Is the ground state in a magnetic field rotationally symmetric?

(a) A particle in the plane has H = −∇² − BL + B²r²/4 + v, with L its angular momentum, B = 6 and v = 4r⁴ + 4/r. Let E(m) be its lowest energy with L = m. Without a field the ground state has m = 0. Prove or refute that it still has.
(b) As in (a), with B = 10.

Bounds are rounded outwards (lower ones down, upper ones up). Differences and percentages come from the rounded numbers as printed.

(a) For ψ = rᵐe^(imθ)f(r) with m ≥ 0, f is a radial function in 2m + 2 dimensions with V = v + B²r²/4 − mB, and E(−m) = E(m) + 2mB.

For m = 1, V = 4r⁴ + 9r² − 6 + 4/r. The state f = e^(−a²r²/2) has ⟨rⁿ⁺²⟩/⟨rⁿ⟩ = (n + 4)/(2a²) and ⟨r⟩ = 3√π/(4a), and kinetic energy 2a². So ⟨H⟩ = 2a² + 24/a⁴ + 18/a² − 6 + 2√π·a, which has a minimum near a = 1.82, and a = 7/4 gives E(1) ≤ 49/8 + 6144/2401 + 288/49 − 6 + 7√π/2 < 14.77.

For m = 0, V = 4r⁴ + 9r² + 4/r. For real W(r), integrating ‖ψ′ + Wψ‖² by parts gives H = A†A + U, with A = d/dr + W and U = V + div W − W², where div W = W′ + W/r (it is enough to treat ψ that vanish near r = 0). As A†A ≥ 0, E(0) ≥ inf U, and a number lies under U if the difference can be written with no negative term. With W = br + a, U = 4r⁴ + (9 − b²)r² − 2abr + 2b − a² + (a + 4)/r, and inf U is largest near a = −2.33 and b = 5.33. For W = 16r/3 − 7/3,
  div W = 32/3 − 7/(3r) and W² = 256r²/9 − 224r/9 + 49/9
  U = 4r⁴ − 175r²/9 + 224r/9 + 47/9 + 5/(3r)
  r(U − 146/9) = 4r⁵ − 175r³/9 + 224r²/9 − 11r + 5/3 = (r − 1)²[4r(r − 1/3)² + (95/9)(r − 73/190)² + 371/3420] + r⁴/9 ≥ 0
so E(0) ≥ 146/9 > 16.22.

So the claim is false. Uncertified, the levels for m = 0 to 3 are 16.666, 14.446, 14.876 and 16.314. The proved E(0) − E(1) ≥ 16.22 − 14.77 = 1.45 is 65% of the numerical difference.

(b) For m = 2, V = 4r⁴ + 25r² − 20 + 4/r. The state f = e^(−a²r²/2) has ⟨rⁿ⁺²⟩/⟨rⁿ⟩ = (n + 6)/(2a²) and ⟨r⟩ = 15√π/(16a), and kinetic energy 3a². So ⟨H⟩ = 3a² + 48/a⁴ + 75/a² − 20 + 3√π·a/2, which has a minimum near a = 2.26, and a = 7/3 gives E(2) ≤ 49/3 + 3888/2401 + 675/49 − 20 + 7√π/2 < 17.94.

For m = 0, V = 4r⁴ + 25r² + 4/r. With W = ar, U = 4r⁴ + (25 − a²)r² + 2a + 4/r, and inf U is largest near a = 3.64. For W = 4r,
  div W = 8 and W² = 16r²
  U = 4r⁴ + 9r² + 8 + 4/r
  r(U − 73/4) = 4r⁵ + 9r³ − 41r/4 + 4 = r(r − 1/2)²(4r² + 4r + 12) + 11(r − 53/88)² + 7/704 ≥ 0
so E(0) ≥ 73/4 = 18.25.

So the claim is false. Uncertified, the levels for m = 0 to 4 are 22.793, 18.637, 17.785, 17.961 and 18.692. The proved E(0) − E(2) ≥ 18.25 − 17.94 = 0.31 is 6.2% of the numerical difference.